Barta bounds for the 4dπ level of NaLi¹³⁺ at R = 1

An electron in ℝ³ has H = −½Δ − 11/r_A − 3/r_B in atomic units, with A and B fixed 1 apart. With ξ = r_A+r_B and η = r_B−r_A, 4dπ is ρe^(iφ)f(ξ)g(η), in cylindrical ρ and φ, where f has one node and g has one node. We enclose its energy E without any integral.

Bounds are rounded outwards (lower ones down, upper ones up). Gaps come from the printed bounds.

For E = −2p², 2r_Ar_B(H−E) acts on fg as the sum of
X = −(ξ²−1)∂² − 4ξ∂ + p²(ξ²−1) − 14ξ and Y = −(1−η²)∂² + 4η∂ + p²(1−η²) − 8η.
X's second eigenvalue α and Y's second β grow with p and cancel at 4dπ, so α + β ≥ 0 at some p proves E ≥ −2p². Barta's inequality, applied between the nodes, keeps them within the ranges of Xf/f and Yg/g for trial functions with the right numbers of nodes. These ratios have poles unless Xf and Yg vanish at the nodes.

From below, take p = 1.715, t = (ξ−1)/(ξ+1) in [0,1), and f = (ξ+1)^(2.09) e^(−1.715ξ)h(t). Then Xf/f has the term (3.43×4.09 − 14)ξ ≥ 0.0287, and the rest is −11.3487 − 6.4581t − [t(1−t)²h″ + (2 − 4.68t − 4.18t²)h′]/h. Put h = (t−0.339)exp(∫v dt) with v ≈ 0.2258, which makes Xf vanish at 0.339. That makes the rest
−5.9006 − 0.5222t + 0.5942t² − 0.0510t³,
whose turning and end values are −5.9006 at t = 0, −6.0201 at 0.47 and −5.8796 at 1. Adding the ξ term's 0.0287, α ≥ −5.992.
Put g = (η−0.52)exp(∫v dη) with v = ℓ + (η−0.52)(0.18), where ℓ ≈ 1.4254 has the least degree that makes Yg vanish at 0.52. Then Yg/g = 2.9412 − 8η − 2.9412η² − (1−η²)(1.9538 + 0.4795η + 0.0324η²) + 4η(1.3318 + 0.18η) − (−5.1225 − 2.8509η − 0.36η²), the last bracket coming from differentiating the factor (η−0.52). That is
6.1099 − 0.3012η + 0.0602η² + 0.4795η³ + 0.0324η⁴,
whose turning and end values are 6.0242 at η = −1, 6.2178 at −0.51, 6.0305 at 0.41 and 6.3807 at 1. So β ≥ 6.024, α + β ≥ 0.032, and E ≥ −2(1.715)² ≥ −5.883. Here and below, coefficients are shown rounded, but each step and value uses the exact ones.

From above, take p = 1.694, and f = (ξ+1)^(2.132) e^(−1.694ξ)h(t). Then Xf/f has the term (3.388×4.132 − 14)ξ ≤ −0.000784, and the rest is −11.4872 − 6.6774t − [t(1−t)²h″ + (2 − 4.512t − 4.264t²)h′]/h. Put h = (t−0.3459)exp(∫v dt) with v ≈ 0.2395, which makes Xf vanish at 0.3459. That makes the rest
−6.1841 − 0.5982t + 0.6568t² − 0.0573t³,
whose turning and end values are −6.1841 at t = 0, −6.3263 at 0.49 and −6.1828 at 1. Adding the ξ term's −0.000784, α ≤ −6.183.
Put g = (η−0.517)exp(∫v dη) with v = ℓ + (η−0.517)(0.123), where ℓ ≈ 1.4112 has the least degree that makes Yg vanish at 0.517. Then Yg/g = 2.8696 − 8η − 2.8696η² − (1−η²)(1.9390 + 0.3315η + 0.0151η²) + 4η(1.3476 + 0.123η) − (−5.2132 − 2.8224η − 0.246η²)
= 6.1438 − 0.1187η − 0.2077η² + 0.3315η³ + 0.0151η⁴,
whose turning and end values are 5.7384 at η = −1, 6.1566 at −0.20, 6.0713 at 0.60 and 6.1640 at 1. So β ≤ 6.164, α + β ≤ −0.019, and E ≤ −2(1.694)² ≤ −5.739.

At p = 1.715, α's floor −5.992 becomes −7.74 with the node 0.339 at 0.329 and −6.56 with the node 0.339 at 0.349. At p = 1.715, β's floor 6.024 becomes 4.75 with the node 0.52 at 0.47, 4.92 with the node 0.52 at 0.57 and 4.92 without the coefficient 0.18. Without (ξ+1)^(2.09), Xf/f would fall like −7.14ξ and give no bound.

Tuning p, the nodes and the polynomials in the two exponents, of the listed degrees in t and η, gives these bounds on E. It starts from a fit to the finite-difference results below. The slack is how far the floors lie under α and β at the true p.
degrees | lower | upper | gap/(−E) | slack under α, β | time
1, 1 | −6.14 | −5.66 | 8.3% | 0.03, 0.8 | 80 ms
1, 2 | −5.86 | −5.74 | 2.1% | 0.03, 0.1 | 80 ms
2, 3 | −5.8037 | −5.7948 | 0.15% | 0.003, 0.01 | 70 ms
2, 4 | −5.7993 | −5.7969 | 0.041% | 0.003, 0.0008 | 60 ms
3, 5 | −5.79782 | −5.79770 | 0.0021% | 3×10⁻⁵, 2×10⁻⁵ | 60 ms
4, 7 | −5.7978052 | −5.7978004 | 8.3×10⁻⁵% | 5×10⁻⁶, 3×10⁻⁶ | 80 ms

Finite differences, uncertified, give E ≈ −5.79780 and α = −β ≈ −6.134, with f vanishing at t ≈ 0.343 and g vanishing at η ≈ 0.518.